Sturmian bounds for He₅H₂¹¹⁺ as a piece of the square lattice

Nuclei 1–7, of charges 2, 2, 1, 2, 2, 1, 2, are fixed in the xy plane at (0,1), (1,0), (1,1), (2,1), (3,0), (3,1) and (4,1), in units of 1.2. An electron in ℝ³, at distances r₁, …, r₇ from them, has H = −½Δ − 2/r₁ − 2/r₂ − 1/r₃ − 2/r₄ − 2/r₅ − 1/r₆ − 2/r₇ in atomic units. We enclose its ground energy E.

Bounds are rounded outwards (lower ones down, upper ones up), and the ratios Mv/v up for E's lower bound and down for its upper one. Gaps and percentages of −E come from the printed bounds.

The point group C₂v makes the sites within {1,7}, {2,5} and {3,6} equivalent. The table gives the distances Rᵢⱼ, the potential of the other charges Zⱼ, and ⟨H⟩ (rounded up) in each nucleus's own 1s orbital. Distances, overlaps and matrices are shown rounded, but used unrounded.
site | to 1 | to 2 | to 3 | to 4 | to 5 | to 6 | to 7 | Σ Zⱼ/Rᵢⱼ | 1s energy
1 | 0 | 1.70 | 1.2 | 2.4 | 3.79 | 3.6 | 4.8 | 4.07 | −6.03
2 | 1.70 | 0 | 1.2 | 1.70 | 2.4 | 2.68 | 3.79 | 4.92 | −6.88
3 | 1.2 | 1.2 | 0 | 1.2 | 2.68 | 2.4 | 3.6 | 6.72 | −6.19
4 | 2.4 | 1.70 | 1.2 | 0 | 1.70 | 1.2 | 2.4 | 5.69 | −7.63
Site 4 gives E ≤ −7.63, and merging all 12 units of charge gives E ≥ −72.

In the inner product of −½Δ + k²/2, k/rᵢ = Σₙ Pᵢₙ/n, where Pᵢₙ projects on the n² Sturmians of shell n about site i (hydrogen orbitals, all with exponent k). So H ≥ −k²/2 exactly when K = Σ ZᵢPᵢₙ/n is at most k (Birman–Schwinger). Past shell N, replacing 1/n by 1/(N+1) raises K and gives a lower bound on E, while replacing it by 0 gives an upper bound. As Σₙ Pᵢₙ = 1, either leaves a finite matrix.

For N = 1, K ≤ 6 + ½Σ ZᵢPᵢ₁, and that sum's nonzero eigenvalues are those of Mᵢⱼ = S(Rᵢⱼ)Zⱼ, with the overlap S(R) = (1+kR)e^(−kR). For a positive v, the top one lies between the least and greatest (Mv)ᵢ/vᵢ (Collatz–Wielandt). At k = 7.1, S(1.2) = 0.0019 and the rest are under 0.0005. With v = 1 the greatest ratio is 2.005. So K ≤ 6 + 2.005/2 ≤ 7.1, and E ≥ −25.205.
For the upper bound, K ≥ Σ ZᵢPᵢ₁. At k = 2.45, S(1.2) = 0.208, S(1.70) = 0.081, S(2.4) = 0.019, S(2.68) = 0.011, S(3.6) = 0.0015, S(3.79) = 0.00094 and the rest are under 0.0005. Here are M, with its columns summed over equivalent sites, and a v:
M | 1,7 | 2,5 | 3,6 | 4 | v | Mv/v
1 | 2.000 | 0.163 | 0.210 | 0.038 | 2 | 2.531
2 | 0.163 | 2.038 | 0.219 | 0.161 | 3 | 2.508
3 | 0.419 | 0.438 | 1.019 | 0.417 | 2 | 2.928
4 | 0.077 | 0.323 | 0.417 | 2 | 4 | 2.488
So K reaches 2.488 ≥ 2.45, and E ≤ −3.00125.

More shells, with k tuned, give these bounds in interval arithmetic. Only functions invariant under C₂v are needed, as the ground state is positive.
N | functions | tail 12/(N+1) | lower | upper | gap/(−E) | time
1 | 4 | 6 | −24.6 | −3.1 | 272% | 20 ms
2 | 15 | 4 | −14.3 | −4.2 | 128% | 20 ms
3 | 37 | 3 | −10.4 | −5.4 | 63% | 20 ms
4 | 73 | 12/5 | −8.87 | −6.35 | 32% | 30 ms
6 | 202 | 12/7 | −8.13 | −7.42 | 9.0% | 60 ms
8 | 430 | 4/3 | −8.00 | −7.78 | 2.8% | 0.2 s
12 | 1295 | 12/13 | −7.944 | −7.893 | 0.65% | 1.6 s
14 | 1988 | 4/5 | −7.937 | −7.905 | 0.40% | 3.9 s
From N = 8 to 14 the gap falls like N^−3.4. The upper bound passes site 4's −7.63 by N = 8. An uncertified Ritz calculation in 382 Gaussians gives −7.925.

A cut only misprices the weight beyond it. Here, uncertified, are the N = 14 trial state's weights ⟨Pᵢₙ⟩ in percent, the Gaussians' ⟨1/rᵢ⟩ = −∂E/∂Zᵢ, and the same derivative of the N = 2 lower bound.
site | n=1 | 2 | 3 | 4 | 5 | 6 | 7 | 8 | n>8 | ⟨1/rᵢ⟩ | at N=2
1 | 0.5 | 1.6 | 5.3 | 12.5 | 18.9 | 20.2 | 16.9 | 10.5 | 13.6 | 0.444 | 1.99
2 | 6.3 | 9.7 | 17.3 | 24.8 | 22.1 | 10.6 | 3.6 | 1.8 | 3.8 | 0.743 | 2.54
3 | 7.2 | 18.0 | 27.4 | 23.5 | 12.5 | 4.8 | 2.8 | 1.3 | 2.5 | 0.857 | 1.77
4 | 45.2 | 27.6 | 14.1 | 8.0 | 3.2 | 0.7 | 0.3 | 0.2 | 0.7 | 1.64 | 3.29
So ⟨−½Δ⟩ ≈ −7.925 + 4×0.444 + 4×0.743 + 2×0.857 + 2×1.64 ≈ 1.8. Cutting only some sites from 8 shells to 2 drops the lower bound from −7.991 to −10.05 for {1,7} (26% of −E), −9.367 for {2,5} (17%), −8.371 for {3,6} (4.8%) and −8.176 for {4} (2.3%).

Taking one nucleus away, with the others fixed, releases its repulsion less the rise in E:
removed | N | new E | repulsion lost | net energy released
1 | 9 | [−7.164, −7.086] | [8.133, 8.134] | [7.28, 7.40]
2 | 9 | [−6.84, −6.71] | [9.846, 9.847] | [8.61, 8.79]
3 | 9 | [−7.27, −7.13] | [6.717, 6.718] | [5.91, 6.09]
4 | 12 | [−6.090, −6.015] | [11.380, 11.381] | [9.45, 9.57]
Losing nucleus 4 provably releases most among these.